Raising a lower bound with T1 and T2 operators, a few at a time: 4 electrons in 4 orbitals of B₃⁻ as a chain with spacing 1.55 Å and an angle of 90°

B₃⁻, as a chain with spacing 1.55 Å and an angle of 90°. We keep 4 electrons in 4 localized RHF/def2-SVP orbitals, and freeze the other 12. Filled in the mean field: 1 = σ(B2–B3), 2 = sp(B3). Empty: 3 = p(B3), 4 = σ*(B2–B3).

Let a_p and b_p remove an up and a down electron from orbital p, and E_pq = a_p†a_q + b_p†b_q. Then H = Σ h_pq E_pq + ½ Σ (pq|rs) (E_pq E_rs − δ_qr E_ps) is defined by these rounded integrals, with h_pq = h_qp and (pq|rs) = (qp|rs) = (rs|pq). Any others are set to zero. That can drop small repulsion integrals, apart from their mean field, which we add to h. With that and the rounding, this H is only a model of the active space. Energies are in millihartree.
h11 = −1685, h22 = −1242, h33 = −1237, h44 = −714, h12 = −48, h14 = 131, h24 = 30
(11|11) = 595, (11|22) = 327, (11|33) = 415, (11|44) = 529, (22|22) = 472, (22|33) = 427, (22|44) = 347, (33|33) = 501, (33|44) = 412, (44|44) = 516
(12|12) = 11, (13|13) = 38, (14|14) = 98, (23|23) = 65, (24|24) = 25, (34|34) = 29
(11|12) = −32, (11|14) = −6, (11|24) = −42, (22|12) = 15, (22|14) = −61, (22|24) = 36, (33|12) = 15, (33|14) = −83, (33|24) = −3, (44|12) = −23, (44|14) = −6, (44|24) = −31
(12|14) = −19, (12|24) = 4, (13|23) = 32, (13|34) = −31, (14|24) = −17, (23|34) = −23

E₀ is the lowest energy of this finite-basis H for N↑ = 2 up and N↓ = 2 down electrons. Write u_p = a_p†a_p and d_p = b_p†b_p for the occupations. ⟨H⟩ is linear in the moments, the expectation values of normal-ordered products, which make up the reduced density matrices (RDMs). As H is real, we can take the state to be real, so that a product and its adjoint have the same moment. We also average every state over exchanging up and down, so that ⟨d1⟩ = ⟨u1⟩ and so on. Minimizing ⟨H⟩ over all values of the moments that meet a chosen set of necessary conditions is a semidefinite program, and gives a lower bound (the variational 2-RDM method, or bootstrap).

The N-representability conditions that we impose are:
- Sum rules: ⟨(N↑ − 2)X⟩ = ⟨(N↓ − 2)X⟩ = 0, where X is 1, a_p†a_q or b_p†b_q.
- The square O†O has ⟨O†O⟩ ≥ 0 for every real combination O of the operators in a chosen basis, so that their moment matrix ⟨A†B⟩ is positive semidefinite. It has a block for each way of changing N↑ and N↓, up to exchanging them: a†a (with b†b and 1), a†b, aa, ba, a†a†, a†b†, a and a†. Complete blocks give the P (pair), Q (hole pair) and G (particle–hole) conditions.

For a cubic operator O, the three-body terms cancel in the anticommutator {O†, O} = O†O + OO†, which we take as its square. So ⟨{O†, O}⟩ ≥ 0 is one more condition on the same moments (Erdahl). Cubic operators in the basis get blocks of their own, with entries ⟨{A†, B}⟩. The blocks are a†aa (with b†ba) and b†aa, which if complete give the T2 condition, and aaa and baa, which give T1.

This H is small enough to diagonalize, so we do that first. To make a trial state, we take the main kets of the exact lowest state, and optimize and round their amplitudes. This trial state, which we don't normalize, gives an upper bound. In its kets, pq creates the singlet pair a_p†b_q† + a_q†b_p†, and pp creates a_p†b_p†.
ψ = 500|11 22⟩ − 84|11 33⟩ − 26|22 44⟩ + 17|12 33⟩ − 15|22 33⟩ − 7|11 44⟩ − 7|12 44⟩ + 5|33 44⟩ − 4|11 24⟩
Its energy is U ≈ −3521.068, and its correlation energy, counted from its first ket, is 20. The orbitals hold 1.99, 1.94, 0.06 and 0.01 electrons. By the gap we mean U minus the lower bound, and by a gain or loss a rise or fall of the lower bound. We also use E₀ to judge our progress and decide when to stop.

We start with every linear and quadratic operator in the basis. The bound is then −3521.931.

At each step we look for single operators or small groups that would rule out the current minimizer, and shortlist them, mainly by cheap estimates that use ψ. We try each candidate by solving again, and keep the one that raises the bound most per operator. Those that we show or work through are picked afterwards: the winner, and a sample that favours large gains and violations. Choices are made before rounding, and ties or very near ties are broken arbitrarily. Gains, losses and computed bounds follow from the rounded gaps, so a very small gain or loss shows as zero. Moments, matrix entries, weights and other diagnostics are each rounded from unrounded values, so they can disagree in the last digits, or show as zero when small. Numbers are computed in floating point unless they are called proved. Proved bounds are rounded outwards, and the windows between them come from the printed numbers, as do percentages. By the minimizer we mean the optimal moments, taken near their analytic centre if they aren't unique.

The dual solution is a certificate: it writes ⟨H⟩ as the bound plus nonnegative terms, such as weighted squares. A term's slack is its value in ψ, so the slacks add up to the gap and show where the bound, or ψ, falls short. In a tight certificate, an operator's square can therefore have a large weight only if the operator nearly annihilates ψ. A certificate's split into squares isn't unique, so squares that we quote in different places can come from different splits. If a square averages to −v at the minimizer, forcing it up to zero should raise the bound by about kv²/2, where k is its stiffness. A new operator often gains more than that, since it allows other squares too. One extra solve gives the stiffness of every square: 1/k = gᵀ(∇²Φ)⁻¹g, where g is the gradient of that average with respect to the independent moments, and Φ = −μ Σ log det is the interior-point solver's barrier, summed over the blocks and scalar inequalities, at the central path's point with μ = gap/200.

Step 1. The gap is 0.863. We try 22 candidates, and show 10.
Slack in each block or other part of the certificate, leaving out any that rounds to zero: a†a 0.14, a†b 0.50, aa 0.02, ba 0.11, a†a† 0.02, a†b† 0.07.
Terms with most slack, taking at most one from each block: the square of a1†b2 + 0.58 a2†b2 − 0.36 a2†b4 + 0.27 a2†b1 + … with weight 264 has 0.48.
add | lowest eigenvector of the enlarged matrix | eigenvalue −v | eigenvector's square in ψ | k | kv²/2 | gain
a1†a3a2, b2†b1a3, b3†b2a2 | a1†a3a2 + 0.2 b2†b1a3 + 0.04 b3†b2a2 | −0.0011 | 0.00035 | 500000 | 0.30 | 0.292
b1†a2a1, b2†a2a1 | b1†a2a1 + 0.3 b2†a2a1 | −0.00053 | 0.000004 | 760000 | 0.11 | 0.119
b1†a4a1, b2†a4a1 | 0.8 b2†a4a1 + 0.6 b1†a4a1 | −0.00062 | 0.000003 | 730000 | 0.14 | 0.176
b1†a4a1, b2†a4a1, b3†a3a1 | 0.7 b2†a4a1 + 0.6 b1†a4a1 + 0.4 b3†a3a1 | −0.0013 | 0.00001 | 150000 | 0.13 | 0.270
b4†a4a2 | b4†a4a2 | −0.000057 | 0 | 620000 | 0.001 | 0.002
b1a3a1, b2a3a2, b3a4a2 | 0.9 b2a3a2 − 0.3 b3a4a2 − 0.2 b1a3a1 | −0.0013 | 0.00002 | 120000 | 0.10 | 0.173
b4a3a1 | b4a3a1 | −0.000057 | 0 | 620000 | 0.001 | 0.002
b3a4a1 | b3a4a1 | −0.00034 | 0 | 490000 | 0.028 | 0.042
b1a3a2, b2a3a2 | 0.8 b2a3a2 + 0.6 b1a3a2 | −0.00062 | 0.000003 | 730000 | 0.14 | 0.176
b1a3a2, b2a3a2, b3a4a2 | 0.7 b2a3a2 + 0.6 b1a3a2 − 0.4 b3a4a2 | −0.0013 | 0.00001 | 150000 | 0.13 | 0.270
We keep a1†a3a2, b2†b1a3 and b3†b2a2. To see why a1†a3a2 and b3†b2a2 go together, note that a1†a3a2|12 33⟩ = −b3†b2a2|11 22⟩. These kets have amplitudes 17 and 500 in ψ, so they cancel in a1†a3a2 + 0.034 b3†b2a2. Its square averages to 0.0013 in ψ, against 0.0024 for a1†a3a2 alone. The new certificate has b3†b2a2 in the square of a1†a3a2 + 0.18 b2†b1a3 + 0.03 b3†b2a2, with weight 427, and its cross terms with b3†b2a2 supply 29 of the coefficient 128 of ⟨a1†b2†b3a3⟩ in ⟨H⟩.

Step 2. The gap is 0.571. We try 30 candidates, and show 10.
The minimizer has ⟨u1u3⟩ = 0.0288 (0.0284 in ψ) and ⟨u2u3⟩ = 0.0016 (0.0020 in ψ). For A = a1†a3a2, B = u4a3, C = b2†b1a3 and D = b3†b2a2,
⟨{A†, A}⟩ = ⟨u1⟩ − ⟨u1u2⟩ − ⟨u1u3⟩ + ⟨u2u3⟩ = 0.002157
⟨{A†, B}⟩ = −⟨u4a1†a2⟩ = −0.00088, ⟨{B†, B}⟩ = ⟨u4⟩ = 0.0039
⟨{A†, C}⟩ = −⟨a1†b1†b2a2⟩ = −0.00534, ⟨{B†, C}⟩ = ⟨d4a1†a2⟩ = 0.0008, ⟨{C†, C}⟩ = ⟨u2⟩ − ⟨u1u2⟩ + ⟨u1d3⟩ − ⟨u2d3⟩ = 0.0290
⟨{A†, D}⟩ = ⟨a1†b2†b3a3⟩ = −0.0341, ⟨{B†, D}⟩ = 0, ⟨{C†, D}⟩ = 0, ⟨{D†, D}⟩ = ⟨u3⟩ − ⟨u2u3⟩ + ⟨u2d2⟩ − ⟨u2d3⟩ = 0.99
So O = A + 0.2B + 0.18C + 0.03D has ⟨{O†, O}⟩ = −0.00012, against 0.00019 in ψ.
Adding u4a3 would give the enlarged matrix the lowest eigenvalue −0.00013, whose eigenvector's square has stiffness 7300000, which suggests a gain of 0.062. It gains 0.054.
Other candidates:
add | eigenvector | −v | in ψ | k | kv²/2 | gain
u2a3 | a1†a3a2 + 0.2 b2†b1a3 + 0.03 b3†b2a2 − 0.005 u2a3 | −0.000023 | 0.00031 | 49000000 | 0.013 | 0.010
a3†a2a1, b1†b3a1, b1†b3a2 | 0.9 b1†b3a1 + 0.4 b1†b3a2 + 0.021 a3†a2a1 | −0.0010 | 0.00006 | 150000 | 0.075 | 0.068
b3†b1a2 | 0.9 a1†a3a2 + 0.3 b2†b1a3 + 0.03 b3†b2a2 − 0.03 b3†b1a2 | −0.000043 | 0.00038 | 5900000 | 0.005 | 0.011
d4a3 | a1†a3a2 + 0.2 b2†b1a3 + 0.1 d4a3 + 0.03 b3†b2a2 | −0.000092 | 0.00018 | 11000000 | 0.047 | 0.036
b3†a3a2 | b3†a3a2 | −0.00021 | 0 | 310000 | 0.007 | 0.006
b3†a4a3, b4†a4a2 | 0.9 b4†a4a2 + 0.4 b3†a4a3 | −0.00062 | 0 | 120000 | 0.023 | 0.051
b4†a4a2 | b4†a4a2 | −0.00016 | 0 | 1100000 | 0.014 | 0.022
b4a3a1 | b4a3a1 | −0.00016 | 0 | 1100000 | 0.014 | 0.022
b1a4a3 | b1a4a3 | −0.00026 | 0 | 420000 | 0.014 | 0.013
We keep u4a3, which takes two electrons from p(B3) and σ*(B2–B3) and puts one into σ*(B2–B3).

Step 3. The gap is 0.517. We try 30 candidates, and show 9.
(a) The minimizer has ⟨u1u3⟩ = 0.0288 (0.0284 in ψ) and ⟨u2u3⟩ = 0.00170 (0.00199 in ψ). For A = a1†a3a2, B = b3†b1a4, C = b2†b1a3 and D = b3†b2a2,
⟨{A†, A}⟩ = ⟨u1⟩ − ⟨u1u2⟩ − ⟨u1u3⟩ + ⟨u2u3⟩ = 0.002221
⟨{A†, B}⟩ = 0, ⟨{B†, B}⟩ = ⟨u3⟩ − ⟨u1u3⟩ + ⟨u1d4⟩ − ⟨u3d4⟩ = 0.00212
⟨{A†, C}⟩ = −⟨a1†b1†b2a2⟩ = −0.005283, ⟨{B†, C}⟩ = −⟨a2†b4†b3a3⟩ = −0.00267, ⟨{C†, C}⟩ = ⟨u2⟩ − ⟨u1u2⟩ + ⟨u1d3⟩ − ⟨u2d3⟩ = 0.02882
⟨{A†, D}⟩ = ⟨a1†b2†b3a3⟩ = −0.03402, ⟨{B†, D}⟩ = ⟨a1†b4†b2a2⟩ = 0, ⟨{C†, D}⟩ = 0, ⟨{D†, D}⟩ = ⟨u3⟩ − ⟨u2u3⟩ + ⟨u2d2⟩ − ⟨u2d3⟩ = 0.993
So O = A + 0.3B + 0.2C + 0.034D has ⟨{O†, O}⟩ = −0.000034, against 0.00042 in ψ.
Adding b3†b1a4 would give eigenvalue −0.00016 and stiffness 3900000, so we expect 0.050. It gains 0.059.
(b) The minimizer has ⟨u3⟩ = 0.0323 (0.0305 in ψ). For A = b4a3a1,
⟨{A†, A}⟩ = 1 − ⟨u1⟩ − ⟨u3⟩ − ⟨u4⟩ + ⟨u1u3⟩ + ⟨u1d4⟩ + ⟨u3d4⟩ = −0.00015
So O = A has ⟨{O†, O}⟩ = −0.00015, against 0 in ψ.
Adding b4a3a1 would give eigenvalue −0.00015 and stiffness 1100000, so we expect 0.012. It gains 0.016.
(c) The minimizer has ⟨u2u4⟩ = 0.0015 (0.0028 in ψ) and ⟨a2†b3†b4a3⟩ = 0.0012 (0.0000 in ψ; coefficient −92 in ⟨H⟩). For A = b4†a4a2 and B = b3†a4a3,
⟨{A†, A}⟩ = ⟨u4⟩ + ⟨u2u4⟩ − ⟨u2d4⟩ − ⟨u4d4⟩ = −0.0001
⟨{A†, B}⟩ = −⟨a2†b3†b4a3⟩ = −0.0012, ⟨{B†, B}⟩ = ⟨u3⟩ + ⟨u3u4⟩ − ⟨u3d3⟩ − ⟨u3d4⟩ = 0.0015
So O = A + 0.5B has ⟨{O†, O}⟩ = −0.00093, against 0 in ψ.
Adding b3†a4a3 and b4†a4a2 would give eigenvalue −0.00074 and stiffness 110000, so we expect 0.030. They gain 0.052, and separately they gain 0.000 and 0.016.
Gains from other candidates: a1†a4a3 → 0.047; u2a3 → 0.013; b3†b1a1 → 0.020; b3†b2a4 → 0.011; b4†b3a2 → 0.019; b4†b2a3 → 0.003.
We keep b3†b1a4, which takes two electrons from σ(B2–B3) and σ*(B2–B3) and puts one into p(B3). Since b3†b1a4 takes an electron from the nearly empty σ*(B2–B3), and its adjoint puts an electron into the nearly full σ(B2–B3), both nearly annihilate ψ, and its square averages to only 0.0024 there. The new certificate has b3†b1a4 in the square of a1†a3a2 + 0.2 b3†b1a4 + 0.19 b2†b1a3 + 0.17 u4a3 + …, with weight 488, and its cross terms with b3†b1a4 supply −38 of the coefficient −92 of ⟨a2†b4†b3a3⟩ in ⟨H⟩.

Step 4. The gap is 0.458. We try 26 candidates, and show 8.
Terms with most slack: the square of a1†b2 + 0.99 a2†b2 − 0.46 a2†b4 + 0.32 a2†b1 + … with weight 142 has 0.20; the square of a1†a3a2 + 0.2 b3†b1a4 + 0.19 b2†b1a3 + 0.17 u4a3 + … with weight 488 has 0.09.
The minimizer has ⟨u3⟩ = 0.0324 (0.0305 in ψ). For A = b4a3a1,
⟨{A†, A}⟩ = 1 − ⟨u1⟩ − ⟨u3⟩ − ⟨u4⟩ + ⟨u1u3⟩ + ⟨u1d4⟩ + ⟨u3d4⟩ = −0.00016
So O = A has ⟨{O†, O}⟩ = −0.00016, against 0 in ψ.
Adding b4a3a1 would give eigenvalue −0.00016 and stiffness 1100000, so we expect 0.014. It gains 0.017.
Other candidates:
add | eigenvector | −v | in ψ | k | kv²/2 | gain
u2a3, d1a3 | 0.8 a1†a3a2 − 0.3 u2a3 + 0.3 d1a3 + 0.2 u4a3 + … | −0.00044 | 0.00055 | 740000 | 0.072 | 0.104
u2a3, d1a3, b3†b4a4 | 0.8 a1†a3a2 − 0.3 u2a3 + 0.3 d1a3 + 0.3 u4a3 + … | −0.00056 | 0.00043 | 800000 | 0.13 | 0.166
a2†a4a3 | 0.9 a1†a3a2 + 0.4 b3†b1a4 + 0.2 b2†b1a3 − 0.012 a2†a4a3 + … | −0.000068 | 0.00018 | 11000000 | 0.025 | 0.029
b3†b1a1 | 0.9 a1†a3a2 + 0.2 b3†b1a4 + 0.2 b2†b1a3 − 0.007 b3†b1a1 + … | −0.000042 | 0.00013 | 67000000 | 0.059 | 0.021
b3†b4a4 | 0.9 a1†a3a2 + 0.2 b3†b1a4 + 0.2 u4a3 + 0.03 b3†b4a4 + … | −0.000035 | 0.00012 | 42000000 | 0.026 | 0.017
d4a3 | 0.7 a1†a3a2 + 0.5 u4a3 − 0.4 d4a3 + 0.2 b3†b1a4 + … | −0.000079 | 0.00012 | 6200000 | 0.019 | 0.024
b3†a4a3, b4†a4a2 | 0.9 b4†a4a2 + 0.4 b3†a4a3 | −0.00084 | 0 | 100000 | 0.035 | 0.061
We keep u2a3, d1a3 and b3†b4a4. The new certificate has d1a3 in the square of a1†a3a2 + 0.35 u4a3 + 0.23 b3†b1a4 + 0.2 d1a3 + …, with weight 510, and its cross terms with d1a3 supply −47 of the coefficient −124 of ⟨a1†b4†b3a3⟩ in ⟨H⟩.

Step 5. The gap is 0.292. We try 23 candidates, and show 8.
Terms with most slack: the square of a1†a3a2 + 0.35 u4a3 + 0.23 b3†b1a4 − 0.21 u2a3 + … with weight 510 has 0.12; the square of a2†b2 + 0.83 a1†b2 − 0.75 a3†b3 − 0.69 a2†b4 + … with weight 92 has 0.07; the square of b4a4 + 0.91 b4a1 + 0.91 b1a4 + 0.44 b3a3 + … with weight 101 has 0.025.
The minimizer has ⟨u2u4⟩ = 0.0016 (0.0028 in ψ) and ⟨d1a1†a2⟩ = −0.0049 (−0.0053 in ψ; coefficient −128 in ⟨H⟩). For A = b1a4a1 and B = b1a4a2,
⟨{A†, A}⟩ = 1 − 2⟨u1⟩ − ⟨u4⟩ + ⟨u1u4⟩ + ⟨u1d1⟩ + ⟨u1d4⟩ = 0.00114
⟨{A†, B}⟩ = −⟨a1†a2⟩ + ⟨d1a1†a2⟩ + ⟨u4a1†a2⟩ = 0.00133, ⟨{B†, B}⟩ = 1 − ⟨u1⟩ − ⟨u2⟩ − ⟨u4⟩ + ⟨u1d2⟩ + ⟨u1d4⟩ + ⟨u2u4⟩ = 0.00105
So O = A − B has ⟨{O†, O}⟩ = −0.00047, against 0.000077 in ψ.
Adding b1a4a1 and b1a4a2 would give eigenvalue −0.00024 and stiffness 1100000, so we expect 0.032. They gain 0.032, though neither helps alone.
Other candidates:
add | eigenvector | −v | in ψ | k | kv²/2 | gain
b1†b3a2 | 0.8 a1†a3a2 + 0.3 u4a3 − 0.3 u2a3 + 0.3 b1†b3a2 + … | −0.00012 | 0.00038 | 550000 | 0.004 | 0.014
b3†b1a1 | 0.8 a1†a3a2 − 0.4 u2a3 + 0.3 d1a3 − 0.014 b3†b1a1 + … | −0.00012 | 0.00024 | 5800000 | 0.042 | 0.052
b3†b1a2 | 0.8 a1†a3a2 + 0.4 u4a3 − 0.3 u2a3 + 0.03 b3†b1a2 + … | −0.000015 | 0.00021 | 6700000 | 0.001 | 0.002
d4a3 | 0.7 a1†a3a2 + 0.6 u4a3 − 0.4 d4a3 + 0.2 b3†b1a4 + … | −0.000073 | 0.00010 | 6200000 | 0.017 | 0.023
b4†b1a4 | b4†b1a4 | −0.000024 | 0.000062 | 3200000 | 0.001 | 0.001
b1†a3a1, b1†a3a2 | 0.7 b1†a3a1 + 0.7 b1†a3a2 | −0.00024 | 0.000042 | 1100000 | 0.032 | 0.032
b3†a4a3, b4†a4a2 | 0.9 b4†a4a2 + 0.5 b3†a4a3 | −0.00038 | 0 | 190000 | 0.014 | 0.028
We keep b3†b1a1, which takes two electrons from σ(B2–B3) and puts one into p(B3). The new certificate has b3†b1a1 in the square of a1†a3a2 + 0.38 u4a3 − 0.26 u2a3 − 0.011 b3†b1a1 + …, with weight 487.

Step 6. The gap is 0.240. We try 23 candidates, and show 8.
Slack by part: a†a 0.025, a†b 0.056, aa 0.012, ba 0.033, a†a† 0.012, a†b† 0.017, a†aa 0.085.
The minimizer has ⟨d1a1†a2⟩ = −0.0049 (−0.0053 in ψ; coefficient −128 in ⟨H⟩) and ⟨u1u3⟩ = 0.0279 (0.0284 in ψ). For A = b1†a3a1 and B = b1†a3a2,
⟨{A†, A}⟩ = ⟨u1⟩ + ⟨u1u3⟩ − ⟨u1d1⟩ − ⟨u1d3⟩ = 0.00102
⟨{A†, B}⟩ = −⟨d1a1†a2⟩ + ⟨u3a1†a2⟩ = −0.00126, ⟨{B†, B}⟩ = ⟨u1⟩ − ⟨u1d2⟩ − ⟨u1d3⟩ + ⟨u2u3⟩ = 0.00108
So O = A + B has ⟨{O†, O}⟩ = −0.00042, against 0.000077 in ψ.
Adding b1†a3a1 and b1†a3a2 would give eigenvalue −0.00021 and stiffness 1100000, so we expect 0.024. They gain 0.026, though neither helps alone.
Other candidates:
add | eigenvector | −v | in ψ | k | kv²/2 | gain
b1†b3a1, b1†b3a2 | 0.5 b1†b3a2 − 0.4 u2a3 + 0.4 d1a3 + 0.4 b1†b3a1 + … | −0.00049 | 0.00028 | 150000 | 0.018 | 0.024
b1†b3a2 | 0.6 a1†a3a2 − 0.4 u2a3 + 0.4 d1a3 + 0.4 b1†b3a2 + … | −0.00023 | 0.00042 | 290000 | 0.008 | 0.022
b2†b3a2 | 0.9 a1†a3a2 + 0.3 b2†b3a2 + 0.2 u4a3 + 0.2 b2†b1a3 + … | −0.00016 | 0.00018 | 350000 | 0.004 | 0.019
d2a3 | 0.8 a1†a3a2 + 0.4 u4a3 + 0.3 d1a3 − 0.2 d2a3 + … | −0.000051 | 0.00018 | 3900000 | 0.005 | 0.013
b4†b3a2 | 0.8 a1†a3a2 + 0.3 u4a3 − 0.2 u2a3 − 0.1 b4†b3a2 + … | −0.000029 | 0.00016 | 11000000 | 0.005 | 0.012
d4a3 | 0.7 a1†a3a2 + 0.6 u4a3 − 0.4 d4a3 + 0.2 b3†b1a4 + … | −0.000058 | 0.000072 | 5700000 | 0.010 | 0.016
b1a4a1, b1a4a2 | 0.7 b1a4a2 − 0.7 b1a4a1 | −0.00021 | 0.000041 | 1100000 | 0.024 | 0.026
We keep b1†b3a2, which takes two electrons from sp(B3) and p(B3) and puts one into σ(B2–B3). Since b1†b3a2 puts an electron into the nearly full σ(B2–B3), and its adjoint puts an electron into the nearly full sp(B3), both nearly annihilate ψ, and its square averages to only 0.0011 there. The new certificate has b1†b3a2 in the square of a1†a3a2 + 0.4 u4a3 − 0.29 u2a3 + 0.06 b1†b3a2 + …, with weight 492, and its cross terms with b1†b3a2 supply 60 of the coefficient 76 of ⟨a1†b3†b1a3⟩ in ⟨H⟩.

Step 7. The gap is 0.218. We try 24 candidates, and show 8.
Terms with most slack: the square of a1†a3a2 + 0.4 u4a3 − 0.29 u2a3 + 0.28 d1a3 + … with weight 492 has 0.10; the square of a2†b2 + 0.74 a1†b2 − 0.73 a2†b4 + 0.67 a1†b4 + … with weight 77 has 0.022.
The minimizer has ⟨u2u4⟩ = 0.0018 (0.0028 in ψ) and ⟨a2†b3†b4a3⟩ = 0.0005 (0.0000 in ψ; coefficient −92 in ⟨H⟩). For A = b4†a4a2 and B = b3†a4a3,
⟨{A†, A}⟩ = ⟨u4⟩ + ⟨u2u4⟩ − ⟨u2d4⟩ − ⟨u4d4⟩ = −0.00005
⟨{A†, B}⟩ = −⟨a2†b3†b4a3⟩ = −0.00050, ⟨{B†, B}⟩ = ⟨u3⟩ + ⟨u3u4⟩ − ⟨u3d3⟩ − ⟨u3d4⟩ = 0.0004
So O = A + 0.7B has ⟨{O†, O}⟩ = −0.00055, against 0 in ψ.
Adding b3†a4a3 and b4†a4a2 would give eigenvalue −0.00038 and stiffness 140000, so we expect 0.010. They gain 0.018, and separately they gain 0.000 and 0.005.
Other candidates:
add | eigenvector | −v | in ψ | k | kv²/2 | gain
u1a3 | 0.8 a1†a3a2 + 0.4 d1a3 + 0.3 u4a3 − 0.2 u1a3 + … | −0.000053 | 0.00011 | 5700000 | 0.008 | 0.019
a2†a3a1 | 0.8 a1†a3a2 + 0.3 u4a3 − 0.3 u2a3 + 0.02 a2†a3a1 + … | −0.000011 | 0.00014 | 160000000 | 0.010 | 0.007
b1†b3a1 | 0.7 a1†a3a2 + 0.3 u4a3 − 0.3 u2a3 + 0.2 b1†b3a1 + … | −0.000014 | 0.00017 | 2800000 | <0.001 | 0.002
b2†b3a2 | 0.9 a1†a3a2 + 0.3 b2†b3a2 − 0.2 b1†b3a2 + 0.2 u4a3 + … | −0.000018 | 0.000059 | 310000 | <0.001 | 0.001
d4a3 | 0.7 a1†a3a2 + 0.6 u4a3 − 0.4 d4a3 + 0.2 b3†b1a4 + … | −0.000052 | 0.000070 | 4800000 | 0.006 | 0.014
b1†a3a1, b1†a3a2 | 0.7 b1†a3a1 + 0.7 b1†a3a2 | −0.00020 | 0.000040 | 1000000 | 0.020 | 0.024
b1a4a1, b1a4a2 | 0.7 b1a4a2 − 0.7 b1a4a1 | −0.00020 | 0.000040 | 1000000 | 0.020 | 0.024
We keep u1a3, which takes two electrons from σ(B2–B3) and p(B3) and puts one into σ(B2–B3).

Step 8. The gap is 0.199. We try 22 candidates, and show 8.
The minimizer has ⟨u3⟩ = 0.0310 (0.0305 in ψ) and ⟨a2†b3†b4a3⟩ = 0.0006 (0.0000 in ψ; coefficient −92 in ⟨H⟩). For A = b4a3a1 and B = b3a2a1,
⟨{A†, A}⟩ = 1 − ⟨u1⟩ − ⟨u3⟩ − ⟨u4⟩ + ⟨u1u3⟩ + ⟨u1d4⟩ + ⟨u3d4⟩ = −0.00005
⟨{A†, B}⟩ = ⟨a2†b3†b4a3⟩ = 0.00058, ⟨{B†, B}⟩ = 1 − ⟨u1⟩ − ⟨u2⟩ − ⟨u3⟩ + ⟨u1u2⟩ + ⟨u1d3⟩ + ⟨u2d3⟩ = 0.0005
So O = A − 0.6B has ⟨{O†, O}⟩ = −0.00057, against 0 in ψ.
Adding b3a2a1 and b4a3a1 would give eigenvalue −0.00042 and stiffness 140000, so we expect 0.012. They gain 0.023, and separately they gain 0.000 and 0.005.
Other candidates:
add | eigenvector | −v | in ψ | k | kv²/2 | gain
a2†a4a3 | 0.8 a1†a3a2 + 0.3 u4a3 + 0.3 b3†b1a4 − 0.005 a2†a4a3 + … | −0.000010 | 0.00010 | 51000000 | 0.003 | 0.005
d2a3 | 0.8 a1†a3a2 + 0.4 u4a3 + 0.3 d1a3 − 0.2 d2a3 + … | −0.000021 | 0.00023 | 3100000 | 0.001 | 0.003
b3†b1a2 | 0.9 a1†a3a2 + 0.5 b2†b1a3 + 0.1 b3†b1a4 − 0.06 b3†b1a2 + … | −0.000073 | 0.00031 | 520000 | 0.001 | 0.007
d3a3 | 0.8 a1†a3a2 − 0.4 u2a3 + 0.3 d1a3 + 0.3 d3a3 + … | −0.000033 | 0.00039 | 910000 | <0.001 | 0.002
b3†b2a4 | 0.8 a1†a3a2 + 0.3 b3†b1a4 + 0.3 u4a3 − 0.04 b3†b2a4 + … | −0.0000094 | 0.000090 | 29000000 | 0.001 | 0.003
b4†b3a2 | 0.8 a1†a3a2 + 0.4 d1a3 + 0.3 u4a3 − 0.1 b4†b3a2 + … | −0.000045 | 0.00021 | 5200000 | 0.005 | 0.017
b3†a4a3, b4†a4a2 | 0.8 b4†a4a2 + 0.5 b3†a4a3 | −0.00042 | 0 | 140000 | 0.012 | 0.023
We keep b4†b3a2, which takes two electrons from sp(B3) and p(B3) and puts one into σ*(B2–B3).

Step 9. The gap is 0.182. We try 24 candidates, and show 7.
The minimizer has ⟨u1u3⟩ = 0.0277 (0.0284 in ψ) and ⟨a2†b3†b4a3⟩ = 0.0005 (0.0000 in ψ; coefficient −92 in ⟨H⟩). For A = b4a3a1 and B = b3a2a1,
⟨{A†, A}⟩ = 1 − ⟨u1⟩ − ⟨u3⟩ − ⟨u4⟩ + ⟨u1u3⟩ + ⟨u1d4⟩ + ⟨u3d4⟩ = −0.00003
⟨{A†, B}⟩ = ⟨a2†b3†b4a3⟩ = 0.00045, ⟨{B†, B}⟩ = 1 − ⟨u1⟩ − ⟨u2⟩ − ⟨u3⟩ + ⟨u1u2⟩ + ⟨u1d3⟩ + ⟨u2d3⟩ = 0.0003
So O = A − 0.7B has ⟨{O†, O}⟩ = −0.00051, against 0 in ψ.
Adding b3a2a1 and b4a3a1 would give eigenvalue −0.00034 and stiffness 98000, so we expect 0.006. They gain 0.010, and separately they gain 0.000 and 0.001.
Other candidates:
add | eigenvector | −v | in ψ | k | kv²/2 | gain
a2†a4a3 | 0.9 a1†a3a2 + 0.3 u4a3 + 0.3 b3†b1a4 − 0.006 a2†a4a3 + … | −0.000013 | 0.000088 | 35000000 | 0.003 | 0.006
b2†b3a1 | 0.8 a1†a3a2 + 0.3 d1a3 + 0.3 u4a3 + 0.04 b2†b3a1 + … | −0.000012 | 0.00013 | 6000000 | <0.001 | 0.002
b3†b2a4 | 0.9 a1†a3a2 + 0.3 b3†b1a4 + 0.3 u4a3 − 0.05 b3†b2a4 + … | −0.000017 | 0.000071 | 14000000 | 0.002 | 0.006
b4†b3a1 | 0.7 a1†a3a2 + 0.4 d1a3 + 0.3 u4a3 − 0.06 b4†b3a1 + … | −0.000035 | 0.00021 | 2800000 | 0.002 | 0.009
d4a3 | 0.6 u4a3 − 0.6 d4a3 + 0.5 a1†a3a2 + 0.2 b3†b1a4 + … | −0.000035 | 0.000058 | 1700000 | 0.001 | 0.002
b3†a4a3, b4†a4a2 | 0.8 b4†a4a2 + 0.6 b3†a4a3 | −0.00034 | 0 | 98000 | 0.006 | 0.010
We keep b4†b3a1, which takes two electrons from σ(B2–B3) and p(B3) and puts one into σ*(B2–B3).

In tables, O combines the new operators, and perhaps some already in the basis, so that its square has a negative average at the minimizer.

Steps 10 to 16, showing only what we keep:
step | gap | add | O | ⟨{O†, O}⟩ | in ψ | gain
10 | 0.173 | b1†a4a2, b2†a4a2, b3†a3a2, b3†a4a3, b4†a4a2 | b4†a4a2 − 0.8 b2†a4a2 − 0.7 b3†a3a2 + 0.6 b3†a4a3 − 0.2 b1†a4a2 | −0.0013 | 0.00004 | 0.031
11 | 0.142 | b3†b2a4 | (no short one found with round coefficients and a sizeable violation) | – | – | 0.008
12 | 0.134 | b2†a4a1, b4†a4a1 | b2†a4a1 + 0.9 b4†a4a1 + 0.2 b1†a4a2 | −0.00025 | 0.000025 | 0.011
13 | 0.123 | b3†b2a1 | (no short one found with round coefficients and a sizeable violation) | – | – | 0.006
14 | 0.117 | a2†a3a1 | (no short one found with round coefficients and a sizeable violation) | – | – | 0.034
15 | 0.083 | b4†a2a1 | (no short one found with round coefficients and a sizeable violation) | – | – | 0.006
16 | 0.077 | a4†a3a1, a4†a3a2, b2†b4a3, b3†b4a1, b3†b4a2 | b3†b4a1 − 0.85 b3†b4a2 + 0.8 a4†a3a2 + 0.14 a4†a3a1 + 0.1 b2†b4a3 | −0.00021 | 0.00025 | 0.020

With 29 operators added, the bound is −3521.125 and the gap is 0.057. We stop here, because little is left to gain in this way.

To judge what completing one block would gain, we can add up kv²/2 over the negative eigenvectors that it would have at the last minimizer:
block | lowest eigenvalue | Σ kv²/2 | gain
a†aa | −0.00026 | 0.064 | 0.041
b†aa | −0.00014 | 0.015 | 0.028
aaa | 0 | 0 | 0.000
baa | −0.00014 | 0.015 | 0.028
Completing every cubic block would leave a gap of 0.016.

Call an orbital full if it holds over 1.5 electrons in ψ, empty if under 0.5, and otherwise half-full. This is what the bound loses when a whole class of operators is taken out of the basis, leaving aside the constant and any linear operators:
takes electrons from | puts them into | operators | loss
empty, full | full | 10 | 0.476
empty, full | empty | 11 | 0.218
empty, empty | empty | 3 | 0.144
empty, empty | full | 1 | 0.017
full, full | empty | 4 | 0.262

The sum-of-squares certificate for the conditions that we chose, rounded to rational numbers and verified in exact arithmetic, proves E₀ ≥ −3521.125. These are some of its main squares:
weight | operator | slack
273 | a1†b1† + 0.45 a2†b2† + 0.11 a3†b3† + 0.1 a1†b2† + … | 0.004
134 | u2 − d2 + 0.94 u1 − 0.94 d1 + … | 0.001
72 | a2†b2† + 0.51 a1†b2† + 0.51 a2†b1† + 0.2 a3†b3† + … | 0.003
42 | a2†a3 + b2†b3 + 0.58 a1†a3 + 0.58 b1†b3 + … | 0.001
494 | a1†a3a2 + 0.47 u4a3 + 0.31 b3†b1a4 − 0.25 u2a3 + … | 0.032
72 | b3†b4a1 + 0.86 a4†a3a2 − 0.77 b3†b4a2 + 0.15 a4†a3a1 + … | 0.003
Note that a2†b2†|11 33⟩ = a3†b3†|11 22⟩. These kets have amplitudes −84 and 500 in ψ, so they cancel in a2†b2† + 0.17 a3†b3†. Its square averages to 0.00021 in ψ, against 0.028 for a2†b2† alone.

With the trial state, we have proved −3521.125 ≤ E₀ ≤ −3521.067, a window of 0.058, or 0.29% of ψ's correlation energy. Our earlier diagonalization gave E₀ ≈ −3521.084, so the lower bound is off by 0.041 and the upper by 0.017.